Free energy of a sixteen-vertex model on the square lattice

Each edge of the infinite square lattice is empty (0) or carries a bond (1). A vertex has Boltzmann weight 1 with no bond; 3 with one bond; 2 with two bonds at a right angle, three bonds or four bonds; and is otherwise forbidden. Bound κ = lim Z^(1/N), where Z sums these weights on a rectangle of N vertices, with the outgoing edges free. The free energy per vertex is −kT ln κ.

Bounds are rounded outwards (lower ones down, upper ones up), and the gaps between them come from the printed numbers.

Let λₙ and μₙ be the growth factors of Z per row on an open strip and on a cylinder, with rows of n vertices. Building Z column by column instead uses a matrix S that is symmetric, because the weights are mirror symmetric. Rayleigh's principle for S, with half of a strip as trial vector, gives κ^(n−m) ≥ λₙ/λₘ for even m < n, and tr Sⁿ gives κⁿ ≤ μₙ for even n (Calkin–Wilf).

Each growth factor is the top eigenvalue of a transfer matrix T, in which a row stands for the n edges that lead to the next. Rows equivalent under spatial symmetry form one class. Entry (i, j) sums the weights of all rows of class j that can follow one of class i. Rows that are forbidden, or that nothing can follow, are left out.

With no vertices a row is one free edge, so λ₀ = 2.
Strip of 1, on 0, 1: T = [7 9; 9 6], so λ₁ = (13 + 5√13)/2 ≈ 15.514.
Strip of 2, on 00, 01, 11: T = [25 64 41; 32 61 26; 41 52 20] maps (53, 49, 47) to (6388, 5907, 5661), so 5661/47 ≤ λ₂ ≤ 5907/49. Numerically, λ₂ ≈ 120.52.
Cylinder of 2, joined both ways round, on 00, 01, 11: T = [19 30 21; 15 33 12; 21 24 12] has the characteristic factor x³ − 64x² + 72x + 2781, so μ₂ ≈ 62.120.
Strip of 3, on 000, 001, 010, 011, 101, 111: T = [88 226 114 292 145 187; 113 219 146 279 94 118; 114 292 66 172 187 112; 146 279 86 180 118 88; 145 188 187 236 52 76; 187 236 112 176 76 64] maps (55, 51, 50, 48, 47, 46) to (51499, 47922, 46659, 44793, 44181, 42885), so 42885/46 ≤ λ₃ ≤ 44181/47. Numerically, λ₃ ≈ 936.06.
Cylinder of 3, on 000, 001, 011, 111: T = [28 180 219 95; 60 176 187 56; 73 187 140 44; 95 168 132 32] maps (32, 30, 28, 27) to (14993, 13948, 13054, 12640), so 13948/30 ≤ μ₃ ≤ 14993/32. Numerically, μ₃ ≈ 466.27.
Strip of 4, on 0000, 0001, 0010, 0011, 0101, 0110, 0111, 1001, 1011, 1111: T = [313 802 804 1030 1032 520 1332 514 1322 853; 401 768 1031 987 997 666 1273 328 848 538; 402 1031 766 986 978 304 786 661 1259 508; 515 987 986 1101 826 396 820 418 854 400; 516 997 978 826 1021 390 760 430 758 328; 520 1332 608 792 780 232 600 853 1016 388; 666 1273 786 820 760 300 604 538 728 280; 514 656 1322 836 860 853 1076 232 536 340; 661 848 1259 854 758 508 728 268 524 256; 853 1076 1016 800 656 388 560 340 512 208] maps (42, 39, 38, 37, 35, 36, 34, 36, 34, 33) to (304815, 283038, 277947, 266658, 255972, 260304, 249123, 263528, 245756, 238478), so 266658/37 ≤ λ₄ ≤ 249123/34. Numerically, λ₄ ≈ 7270.5.
Cylinder of 4, on 0000, 0001, 0011, 0101, 0111, 1111: T = [199 780 1048 522 1340 433; 195 923 978 497 1045 256; 262 978 969 412 816 196; 261 994 824 505 720 160; 335 1045 816 360 656 136; 433 1024 784 320 544 112] maps (45, 41, 39, 37, 36, 35) to (164516, 149729, 141159, 134840, 131440, 127389), so 141159/39 ≤ μ₄ ≤ 164516/45. Numerically, μ₄ ≈ 3642.4.

Each eigenvalue lies between a Rayleigh quotient and the largest ratio (Tv)ᵢ/vᵢ of a positive vector (Collatz–Wielandt), and what follows uses those enclosures unrounded, or the exact values. The table takes the best m, and gives the least gap so far in ln κ over the estimated entropy, Δ ≈ 1.22 per vertex.
n | m | κ ≥ | κ ≤ | gap/Δ | time
1 | 0 | 7.7569 | – | – | <0.01 s
2 | 0 | 7.7627 | 7.8817 | 1.2% | <0.01 s
3 | 2 | 7.7667 | – | 1.2% | <0.01 s
4 | 2 | 7.7669 | 7.7687 | 0.019% | <0.01 s
5 | 4 | 7.7670 | – | 0.018% | <0.01 s
6 | 4 | 7.767027 | 7.767064 | 0.00039% | <0.01 s
7 | 6 | 7.767030 | – | 0.00036% | <0.01 s
8 | 6 | 7.76703034 | 7.76703116 | 8.7×10⁻⁶% | <0.01 s
9 | 8 | 7.76703040 | – | 8.0×10⁻⁶% | <0.01 s
10 | 8 | 7.767030411 | 7.767030431 | 2.1×10⁻⁷% | 0.02 s

Parity matters here: λ₂/λ₁ = 7.7686 exceeds κ and μ₃^(1/3) = 7.754 is below κ.

Altogether 2.0498879048 ≤ ln κ ≤ 2.0498879075. With all weights raised to the powers 1 ∓ 0.0002, μ₁₀ gives κ ≤ 7.765734709 and κ ≤ 7.768326393. As ln κ is convex in that power, chords to κ ≥ 7.767030411 bound its slope, the mean log weight per vertex: 0.834173 ≤ ⟨ln w⟩ ≤ 0.834215. So the entropy has 1.215672 ≤ ln κ − ⟨ln w⟩ ≤ 1.215715.